Cutting a nine-site piece of the triangular lattice into fragments: lower bounds in the Hubbard model

The sites, with one orbital each, lie on a triangular grid:

           1
 2   3   4   5   6
   7           8   9

The 12 nearest-neighbour bonds are 2–3–4–5–6, 8–9, 1–4, 1–5, 2–7, 3–7, 5–8, 6–8 and 6–9. The Hamiltonian is H = −t Σ hᵢⱼ + U Σ nᵢ↑nᵢ↓, where hᵢⱼ = Σσ (c†ᵢσ cⱼσ + h.c.) hops along a bond. Here t = −1 and U = 3, so energies are in units of |t|.

We bound E₀, the lowest energy of this finite lattice model with 11 electrons, using interacting pieces of at most six sites.

Bounds are rounded outwards (lower ones down, upper ones up). Gaps and percentages come from the printed numbers.

From above, the best determinant found gives −2.818 and a Lanczos vector of spin 1/2 over 10,584 determinants gives E₀ ≤ −3.644, with a hopping energy of −11.8. For a lower bound, put xᵢ = nᵢ − 1 and qᵢ = xᵢ²/2. Since Σxᵢ = 2, the on-site terms equal 3Σqᵢ + 3, and any multiple μ(Σxᵢ − 2) can be subtracted. If H is cut into pieces, E₀ is at least the sum of their lowest eigenvalues, each taken over all electron numbers N and spins S (Anderson's bound).

Start with the stars (a site and its neighbours). A piece that lies inside a larger one is dropped. Each term is shared equally among those of the four pieces that contain it. Here μ = 0, which leaves a constant of 3.

piece | how many | N, S | energy ≥
(1/2)(h₁₄ + h₁₅ + h₃₄ + h₄₅) + (3/2)(q₁ + q₃) + q₄ + q₅ | 1 | 4, 0 | −1.431
(1/2)(h₁₄ + h₁₅ + h₄₅ + h₅₆ + h₅₈ + h₆₈) + (3/2)(q₁ + q₆ + q₈) + q₄ + q₅ | 1 | 6, 0 | −2.133
h₂₃ + h₂₇ + h₃₇ + (1/2)h₃₄ + 3(q₂ + q₇) + (3/2)q₃ + q₄ | 1 | 4, 0 | −2.342
(1/2)(h₅₆ + h₅₈ + h₆₈) + h₆₉ + h₈₉ + q₅ + (3/2)(q₆ + q₈) + 3q₉ | 1 | 5, 1/2 | −2.182

So E₀ ≥ 3 − 1.431 − 2.133 − 2.342 − 2.182 = −5.088. The pieces' ground states disagree: ⟨h₁₄⟩ is −1.48 in {1, 4, 5, 6, 8} but −0.55 in {1, 3, 4, 5} (the symmetry-averaged trial state has −1.29), and ⟨q₅⟩ is 0.080 in {5, 6, 8, 9} but 0.240 in {1, 4, 5, 6, 8} (the trial state has 0.194). Moving a little of a term to the piece where it contributes the higher energy raises the sum.

The next table tunes the shares, then adds a free-electron piece that spans the whole graph (its minimum is −Σ|one-electron levels|), and then lets overlapping pieces trade terms Sᵢ·Sⱼ, xᵢxⱼ and longer hops that cancel in the sum. Each entry has its own tuned μ.

pieces | how many | sites in each | equal | tuned | free piece | trades | gap/hopping energy | seconds
bonds | 12 | 2 | −10.266 | −10.082 | −5.647 | −5.647 | 17% | 1.0
stars | 4 | 4–5 | −4.989 | −4.223 | −4.223 | −4.011 | 3.1% | 1.6
connected triples | 14 | 3 | −7.736 | −6.188 | −4.953 | −4.808 | 9.9% | 2.1
connected sets of four | 17 | 4 | −6.986 | −4.305 | −4.303 | −4.072 | 3.6% | 4.2
bonds with all their neighbours | 3 | 6 | −4.579 | −3.738 | −3.738 | −3.726 | 0.69% | 12

For the bonds with all their neighbours, the three steps remove 90%, 0% and 1% of the equal shares' gap.

Here is a whole certificate on the bonds with all their neighbours, with the shares from the column “tuned” rounded. Here μ = 0.22, which leaves a constant of 3.44. One piece is left with no terms. A piece's slack is its mean in the trial state less its bound.

piece | copies | N, S | energy ≥ | slack
0.66h₁₄ + 0.33h₁₅ + h₂₃ + h₂₇ + h₃₄ + h₃₇ + 0.54h₄₅ + 1.58q₁ + 3(q₂ + q₃ + q₇) + 2.42q₄ + 0.27q₅ + 0.02x₁ − 0.22(x₂ + x₃ + x₇) − 0.26x₄ + 0.16x₅ | 1 | 7, 1/2 | −3.423 | 0.045
0.34h₁₄ + 0.67h₁₅ + 0.46h₄₅ + h₅₆ + h₅₈ + h₆₈ + h₆₉ + h₈₉ + 1.42q₁ + 0.58q₄ + 2.73q₅ + 3(q₆ + q₈ + q₉) − 0.24x₁ + 0.04x₄ − 0.38x₅ − 0.22(x₆ + x₈ + x₉) | 1 | 7, 1/2 | −3.758 | 0.052

So E₀ ≥ 3.44 − 3.423 − 3.758 = −3.741. The slacks add up to 0.097, which is this certificate's gap, and 54% of that lies in the piece on {1, 4, 5, 6, 8, 9}. The best entry in the table of all the cuts gives −3.726 ≤ E₀ ≤ −3.644.